Enclosing the natural occupation numbers of GaB

GaB has a bond of 2.51 Å, with z pointing from Ga to B. Ĥ is the Coulomb Hamiltonian of 6 electrons (30 more are frozen) in 8 orbitals: 8σ² 9σ² 10σ² of Hartree–Fock (RHF) in cc-pVTZ, and the 5 virtual combinations closest to the STO-3G space. Its rounded integrals define a finite-basis problem, not the continuum one. Energies are in mEh, with totals counted from E(RHF) = −1947.797 Eh. The Fock levels are 8σ −544 (59% on B), 9σ −397 (60% on Ga), 10σ −229 (55% on B), 4π 97 (85% on Ga), 5π 208 (85% on B) and 11σ 301 (55% on Ga). Percentages are uncertified weights of orbitals on atoms and, below, of vectors in excitations i → a of the RHF determinant (only the largest are listed).

ψ is the lowest of 328 ¹A₁ states (in C₂v), and n₁ ≥ … ≥ n₈ are the eigenvalues of its spin-summed one-electron density matrix. Given sharp floors L under its energy and β under the next level, bound them from the energies E and occupations of trial states φ: configuration interaction truncated by excitation rank. Bounds are rounded outwards. Widths are taken from the printed bounds; other table entries, intermediate steps and diagnostics use unrounded values.

As an exception, sums of occupations come from their rounded bounds. The margin (±) from Weyl's inequality is rounded up.

The second ¹A₁ level (42% 10σ² → 4π²), rounded down, is β = 29. A verified Cholesky factorization of Ĥ − β plus a rank-one term proves that only ψ lies below it (this step needs the whole matrix, and is not timed below). A converged Temple bound gives L ≈ −67.719. By Eckart, the angle between φ and ψ has sin²θ ≤ (E − L)/(β − L). Half of any orbital's occupation is a probability, sin²α, and no measurement separates two states by more than their angle, so α moves by at most θ. By min–max this holds for each n_k.

CISDTQ lies 0.089247 above L, so θ ≤ arcsin √(0.089247/96.719) ≈ 0.03039. Its n₄ = 0.0477 has α = 0.1550, so ψ's lies between 2 sin²(0.1550 − θ) and 2 sin²(0.1550 + θ), in [0.030, 0.068]. Its n₃ = 1.9085 has α = 1.3552, so ψ's lies between 2 sin²(1.3552 − θ) and 2 sin²(1.3552 + θ), in [1.881, 1.933]. Weyl's inequality with the trace distance gives only n₄ = 0.0477 ± 0.0608, which does not even prove it positive. The last column divides by the uncertified true n₄ = 0.0480.
φ | dimension | ms to find φ | E − L | θ ≤ | true θ (uncertified) | n₃ of φ | of ψ | n₄ of φ | of ψ | width/n₄
RHF | 1 | <0.1 | 67.7 | 0.992 | 0.32 | 2 | [0.599, 2] | 0 | [0, 1.401] | 29
CISD | 52 | 0.6 | 4.28 | 0.212 | 0.066 | 1.9224 | [1.681, 2] | 0.0393 | [0, 0.239] | 5.0
CISDT | 118 | 2 | 3.90 | 0.203 | 0.063 | 1.9204 | [1.692, 2] | 0.0402 | [0, 0.229] | 4.8
CISDTQ | 253 | 5 | 0.0892 | 0.0304 | 0.0072 | 1.9085 | [1.881, 1.933] | 0.0477 | [0.030, 0.068] | 0.79
CISDTQ5 | 310 | 10 | 0.0680 | 0.0266 | 0.0062 | 1.9084 | [1.884, 1.930] | 0.0478 | [0.032, 0.066] | 0.71

With CISDTQ5's θ ≤ 0.0266:
occupation | φ's natural orbital | in φ | α | in ψ
n₁ | 51% 10σ | 1.9568 | 1.4233 | [1.940, 1.971]
n₂ | 48% 10σ | 1.9278 | 1.3796 | [1.906, 1.947]
n₃ | 78% 9σ | 1.9084 | 1.3551 | [1.884, 1.930]
n₄, n₅ | 53% 4π | 0.0478 | 0.1551 | [0.032, 0.066]
n₆ | 100% 11σ | 0.0408 | 0.1433 | [0.027, 0.058]
n₇, n₈ | 53% 5π | 0.0354 | 0.1334 | [0.022, 0.051]

The weak occupations, from n₄ on, add up to [0.13, 0.30], while 6 less the others gives [0.15, 0.27]. Between 0.02 and 1.98, a common rule for choosing active orbitals, lie n₁ to n₈, and provably no others. Lowering L by 0.1 would widen n₄ to [0.025, 0.077], by 1 to [0.005, 0.133] and by 10 to [0, 0.406].

Varying Ga–B, with new orbitals, CISDTQ5 gives:
Ga–B | E − L | β − L | θ ≤ | n₃ of φ | of ψ | n₄ of φ | of ψ
2.20 Å | 0.0521 | 71 | 0.0271 | 1.9080 (9σ) | [1.884, 1.930] | 0.0538 (4π) | [0.037, 0.073]
2.51 Å | 0.0680 | 97 | 0.0266 | 1.9084 (9σ) | [1.884, 1.930] | 0.0478 (4π) | [0.032, 0.066]
2.90 Å | 0.107 | 102 | 0.0324 | 1.9074 (9σ) | [1.878, 1.933] | 0.0766 (11σ) | [0.053, 0.104]
3.40 Å | 0.172 | 93 | 0.0432 | 1.8635 (10σ) | [1.816, 1.904] | 0.1362 (11σ) | [0.095, 0.183]
4.00 Å | 0.256 | 77 | 0.0576 | 1.7910 (10σ) | [1.715, 1.856] | 0.2111 (11σ) | [0.145, 0.287]